Ground-state bootstrap of a soft mode with three components

On the whole of ℝ³, with ħ = 1, H = ½(p_x² + p_y² + p_z²) + V and
  V = −2(x² + y² + z²) + 0.5(x² + y² + z²)² + 0.1(x² + y² + z²)³ + 0.5x.
Bound the ground energy E₀ on both sides.

Bounds, including derived ones, are rounded outwards (lower ones down, upper ones up). Widths and growth factors come from the printed numbers, and keep two significant digits.

Expanded, V = 0.1x⁶ + 0.3x⁴y² + 0.3x⁴z² + 0.3x²y⁴ + 0.6x²y²z² + 0.3x²z⁴ + 0.1y⁶ + 0.3y⁴z² + 0.3y²z⁴ + 0.1z⁶ + 0.5x⁴ + x²y² + x²z² + 0.5y⁴ + y²z² + 0.5z⁴ − 2x² − 2y² − 2z² + 0.5x. The ground state is invariant under z → −z, y → −y and (y, z) → (z, y). The partial derivatives of V are
  V_x = 0.6x⁵ + 1.2x³y² + 1.2x³z² + 0.6xy⁴ + 1.2xy²z² + 0.6xz⁴ + 2x³ + 2xy² + 2xz² − 4x + 0.5
  V_y = 0.6x⁴y + 1.2x²y³ + 1.2x²yz² + 0.6y⁵ + 1.2y³z² + 0.6yz⁴ + 2x²y + 2y³ + 2yz² − 4y
  V_z = 0.6x⁴z + 1.2x²y²z + 1.2x²z³ + 0.6y⁴z + 1.2y²z³ + 0.6z⁵ + 2x²z + 2y²z + 2z³ − 4z
Stationarity, ⟨[H, O]⟩ = 0, gives
  O = xp_x: ⟨p_x²⟩ = 0.6⟨x⁶⟩ + 1.2⟨x⁴y²⟩ + 1.2⟨x⁴z²⟩ + 0.6⟨x²y⁴⟩ + 1.2⟨x²y²z²⟩ + 0.6⟨x²z⁴⟩ + 2⟨x⁴⟩ + 2⟨x²y²⟩ + 2⟨x²z²⟩ − 4⟨x²⟩ + 0.5⟨x⟩
  O = yp_y: ⟨p_y²⟩ = 0.6⟨x⁴y²⟩ + 1.2⟨x²y⁴⟩ + 1.2⟨x²y²z²⟩ + 0.6⟨y⁶⟩ + 1.2⟨y⁴z²⟩ + 0.6⟨y²z⁴⟩ + 2⟨x²y²⟩ + 2⟨y⁴⟩ + 2⟨y²z²⟩ − 4⟨y²⟩
  O = p_x: 0.6⟨x⁵⟩ + 1.2⟨x³y²⟩ + 1.2⟨x³z²⟩ + 0.6⟨xy⁴⟩ + 1.2⟨xy²z²⟩ + 0.6⟨xz⁴⟩ + 2⟨x³⟩ + 2⟨xy²⟩ + 2⟨xz²⟩ − 4⟨x⟩ + 0.5 = 0
So E₀ = ⟨ε⟩, with ε = 0.4x⁶ + 1.2x⁴y² + 1.2x⁴z² + 1.2x²y⁴ + 2.4x²y²z² + 1.2x²z⁴ + 0.4y⁶ + 1.2y⁴z² + 1.2y²z⁴ + 0.4z⁶ + 1.5x⁴ + 3x²y² + 3x²z² + 1.5y⁴ + 3y²z² + 1.5z⁴ − 4x² − 4y² − 4z² + 0.75x.

Every state has ⟨O†O⟩ ≥ 0, and the ground state also has ⟨O†[H, O]⟩ ≥ 0, as O cannot lower its energy. For O = ∂_x + W, with a polynomial W, these are ⟨P⟩ ≥ 0 and ⟨N⟩ ≥ 0, where
  P = xV_x + W² − W_x, N = ½V_xx − 2WV_x + 0.5|∇W|², and likewise in the other variables.

From below:
  O = ∂_x + 0.67 + 0.4x − 0.26x² − 0.34y² − 0.34z² + 0.42x³ + 0.39xy² + 0.39xz²: P₁ = 0.7764x⁶ + 1.5276x⁴y² + 1.5276x⁴z² + 0.7521x²y⁴ + 1.5042x²y²z² + 0.7521x²z⁴ − 0.2184x⁵ − 0.4884x³y² − 0.4884x³z² − 0.2652xy⁴ − 0.5304xy²z² − 0.2652xz⁴ + 2.4036x⁴ + 2.4888x²y² + 2.4888x²z² + 0.1156y⁴ + 0.2312y²z² + 0.1156z⁴ + 0.3548x³ + 0.2506xy² + 0.2506xz² − 5.4484x² − 0.8456y² − 0.8456z² + 1.556x + 0.0489
  O = ∂_y + 0.39y + 0.09xy + 0.46x²y + 0.44y³ + 0.44yz²: P₂ = 0.8116x⁴y² + 1.6048x²y⁴ + 1.6048x²y²z² + 0.7936y⁶ + 1.5872y⁴z² + 0.7936y²z⁴ + 0.0828x³y² + 0.0792xy⁴ + 0.0792xy²z² + 2.3669x²y² + 2.3432y⁴ + 2.3432y²z² + 0.0702xy² − 0.46x² − 5.1679y² − 0.44z² − 0.09x − 0.39
  O = ∂_z + 0.39z + 0.09xz + 0.46x²z + 0.44y²z + 0.44z³: P₃ = 0.8116x⁴z² + 1.6048x²y²z² + 1.6048x²z⁴ + 0.7936y⁴z² + 1.5872y²z⁴ + 0.7936z⁶ + 0.0828x³z² + 0.0792xy²z² + 0.0792xz⁴ + 2.3669x²z² + 2.3432y²z² + 2.3432z⁴ + 0.0702xz² − 0.46x² − 0.44y² − 5.1679z² − 0.09x − 0.39
  ε − 0.5P₁ − 0.5P₂ − 0.5P₃ = 0.0118x⁶ + 0.0304x⁴y² + 0.0304x⁴z² + 0.02155x²y⁴ + 0.0431x²y²z² + 0.02155x²z⁴ + 0.0032y⁶ + 0.0096y⁴z² + 0.0096y²z⁴ + 0.0032z⁶ + 0.1092x⁵ + 0.2028x³y² + 0.2028x³z² + 0.093xy⁴ + 0.186xy²z² + 0.093xz⁴ + 0.2982x⁴ + 0.57215x²y² + 0.57215x²z² + 0.2706y⁴ + 0.5412y²z² + 0.2706z⁴ − 0.1774x³ − 0.1604xy² − 0.1604xz² − 0.8158x² − 0.77325y² − 0.77325z² + 0.062x + 0.36555
This equals −0.21 + Σ vᵀGv, where the positive pivots of G's Gaussian elimination show that it is a sum of squares:
  v = (xz², xy², x³, y² + z², x², x, 1), G = [0.02747, 0.02085, 0.01, 0.0465, 0.0513, 0.000075, −0.0627; 0.02085, 0.02317, 0.01005, 0.0465, 0.0513, 0.000075, −0.0627; 0.01, 0.01005, 0.0118, 0.0501, 0.0546, −0.00648, −0.073; 0.0465, 0.0465, 0.0501, 0.2706, 0.286, −0.0175, −0.386625; 0.0513, 0.0513, 0.0546, 0.286, 0.31116, −0.0157, −0.415; 0.000075, 0.000075, −0.00648, −0.0175, −0.0157, 0.0142, 0.031; −0.0627, −0.0627, −0.073, −0.386625, −0.415, 0.031, 0.57555], pivots ≈ 0.027, 0.0073, 0.0073, 0.057, 0.0077, 0.0046, 0.0086
  v = (yz², y³, x²y), G = [0.0096, 0.0048, 0.0007; 0.0048, 0.0032, −0.00081; 0.0007, −0.00081, 0.0103], pivots ≈ 0.0096, 8.0×10⁻⁴, 0.0086
  v = (z³, x²z), G = [0.0032, −0.00296; −0.00296, 0.0104], pivots ≈ 0.0032, 0.0077
Hence E₀ ≥ −0.21.

From above:
  O = ∂_x + 2.6x + 0.4y² + 0.4z² + 0.1xy² + 0.1xz²: N₄ = −0.12x⁶y² − 0.12x⁶z² − 0.24x⁴y⁴ − 0.48x⁴y²z² − 0.24x⁴z⁴ − 0.12x²y⁶ − 0.36x²y⁴z² − 0.36x²y²z⁴ − 0.12x²z⁶ − 0.48x⁵y² − 0.48x⁵z² − 0.96x³y⁴ − 1.92x³y²z² − 0.96x³z⁴ − 0.48xy⁶ − 1.44xy⁴z² − 1.44xy²z⁴ − 0.48xz⁶ − 3.12x⁶ − 6.64x⁴y² − 6.64x⁴z² − 3.52x²y⁴ − 7.04x²y²z² − 3.52x²z⁴ − 1.6x³y² − 1.6x³z² − 1.6xy⁴ − 3.2xy²z² − 1.6xz⁴ − 8.9x⁴ − 7.78x²y² − 7.78x²z² + 0.305y⁴ + 0.61y²z² + 0.305z⁴ + 3.26xy² + 3.26xz² + 23.8x² + 1.18y² + 1.18z² − 2.6x + 1.38
  O = ∂_y + 2.7y − 0.4xy − 0.1x²y: N₅ = 0.12x⁶y² + 0.24x⁴y⁴ + 0.24x⁴y²z² + 0.12x²y⁶ + 0.24x²y⁴z² + 0.12x²y²z⁴ + 0.48x⁵y² + 0.96x³y⁴ + 0.96x³y²z² + 0.48xy⁶ + 0.96xy⁴z² + 0.48xy²z⁴ − 2.84x⁴y² − 6.08x²y⁴ − 6.08x²y²z² − 3.24y⁶ − 6.48y⁴z² − 3.24y²z⁴ + 1.6x³y² + 1.6xy⁴ + 1.6xy²z² + 0.305x⁴ − 9.78x²y² + 0.6x²z² − 9.3y⁴ − 9y²z² + 0.3z⁴ + 0.04x³ − 3.12xy² + 0.81x² + 24.68y² + z² − 1.08x + 1.645
  O = ∂_z + 2.7z − 0.4xz − 0.1x²z: N₆ = 0.12x⁶z² + 0.24x⁴y²z² + 0.24x⁴z⁴ + 0.12x²y⁴z² + 0.24x²y²z⁴ + 0.12x²z⁶ + 0.48x⁵z² + 0.96x³y²z² + 0.96x³z⁴ + 0.48xy⁴z² + 0.96xy²z⁴ + 0.48xz⁶ − 2.84x⁴z² − 6.08x²y²z² − 6.08x²z⁴ − 3.24y⁴z² − 6.48y²z⁴ − 3.24z⁶ + 1.6x³z² + 1.6xy²z² + 1.6xz⁴ + 0.305x⁴ + 0.6x²y² − 9.78x²z² + 0.3y⁴ − 9y²z² − 9.3z⁴ + 0.04x³ − 3.12xz² + 0.81x² + y² + 24.68z² − 1.08x + 1.645
  −ε − 0.15N₄ − 0.15N₅ − 0.15N₆ + 0.02V_x = 0.068x⁶ + 0.222x⁴y² + 0.222x⁴z² + 0.24x²y⁴ + 0.48x²y²z² + 0.24x²z⁴ + 0.086y⁶ + 0.258y⁴z² + 0.258y²z⁴ + 0.086z⁶ + 0.012x⁵ + 0.024x³y² + 0.024x³z² + 0.012xy⁴ + 0.024xy²z² + 0.012xz⁴ − 0.2565x⁴ − 0.456x²y² − 0.456x²z² − 0.19575y⁴ − 0.3915y²z² − 0.19575z⁴ + 0.028x³ + 0.019xy² + 0.019xz² + 0.187x² − 0.029y² − 0.029z² − 0.116x − 0.6905
This equals −0.93 + Σ vᵀGv:
  v = (xy² + xz², x³, z², y², x², x, 1), G = [0.24, 0.111, 0.006, 0.006, 0.0214, −0.276, −0.0247; 0.111, 0.068, −0.0094, −0.0094, 0.006, −0.156, 0.0149; 0.006, −0.0094, 0.05425, 0.05225, 0.048, 0.0342, −0.1075; 0.006, −0.0094, 0.05225, 0.05425, 0.048, 0.0342, −0.1075; 0.0214, 0.006, 0.048, 0.048, 0.0555, −0.0009, −0.0974; −0.276, −0.156, 0.0342, 0.0342, −0.0009, 0.3818, −0.058; −0.0247, 0.0149, −0.1075, −0.1075, −0.0974, −0.058, 0.2395], pivots ≈ 0.24, 0.017, 0.045, 0.0039, 0.0076, 0.0052, 0.021
  v = (yz², y³, y), G = [0.0922, 0.0829, −0.124; 0.0829, 0.086, −0.125; −0.124, −0.125, 0.186], pivots ≈ 0.092, 0.011, 0.0033
  v = (z³, y²z, z), G = [0.086, 0.0829, −0.125; 0.0829, 0.0922, −0.124; −0.125, −0.124, 0.186], pivots ≈ 0.086, 0.012, 0.0033
Hence E₀ ≤ 0.93.

Give weight 1 to x, y and z and weight 3 to each momentum. Both conditions, for all O up to a total weight, and stationarity, for products of two such O, form a semidefinite program in the moments. Its least and greatest ⟨H⟩ bound E₀, and its duals are checked exactly. The width between the bounds is relative to the zero-point energy, E₀ − min V ≈ 2.17.

constraints | free moments | lower | upper | width | seconds
⟨V⟩ with position moments only | 19 | −2.1501 | none | — | 0.02
weight 3, without ⟨O†[H, O]⟩ ≥ 0 | 18 | −0.17 | none | — | 0.04
weight 3 (23 operators) | 24 | −0.17 | 0.75 | 0.42 | 0.06
weight 4 (47 operators) | 52 | 0.0140 | 0.083 | 0.032 | 0.2
weight 5 (86 operators) | 94 | 0.0189 | 0.0226 | 0.0017 | 1
weight 6 (150 operators) | 150 | 0.01998900 | 0.020006 | 7.8×10⁻⁶ | 7
weight 7 (249 operators) | 239 | 0.01998915 | 0.01998916 | 4.6×10⁻⁹ | 41

Trial states give E₀ ≤ 0.120 (Hartree product) and E₀ ≤ 0.01999015 (24 oscillator states a variable). The bootstrap's upper bound passes the first at weight 4.

With constraints left out at weight 5, each bound's distance from the opposite end of the best interval, [0.01998915, 0.01998916], grows by the factor in brackets:

restriction | lower | upper
no O above weight 3 mixes variables | −0.014 (×31) | 0.61 (×230)
no O above weight 3 mixes three variables | 0.0185 (×1.4) | 0.0252 (×2.0)
⟨O†[H, O]⟩ ≥ 0 only to weight 4, stationarity kept | 0.0156 (×4.0) | 0.032 (×4.6)
no O of weight 5 acts on x | 0.0157 (×3.9) | 0.065 (×17)
no O of weight 5 acts on y or z | 0.0141 (×5.4) | 0.069 (×19)

The same constraints bound other means. The further columns are uncertified.

mean of | certified at weight 5 | a loose optimum at weight 3, without ⟨O†[H, O]⟩ ≥ 0 | Hartree product state
x | [−0.3351, −0.3281] | −0.19 | −0.30
x² | [0.4814, 0.4853] | 0.50 | 0.45
y² | [0.3990, 0.4020] | 0.48 | 0.38
x²y² | [0.1591, 0.1606] | 0.17 | 0.17
y²z² | [0.13572, 0.13666] | 0.13 | 0.14
x⁴ | [0.5498, 0.5554] | 0.44 | 0.47
p_x² | [0.7931, 0.8008] | 0.76 | 0.79

The covariance of x² and y² is in [−0.0360, −0.0314], so they are anticorrelated. O = y + 0.07xy − 0.08x²y − 0.09y³ − 0.09yz² has zero mean, ⟨O[H, O]⟩ ≤ 0.3333 and ⟨O²⟩ ≥ 0.2757, so E₁ − E₀ ≤ 1.209 (diagonalization gives 1.195). The variance of y is at least 0.399, so the dipole sum rule makes its polarizability at least 4 × 0.399² ≥ 0.636.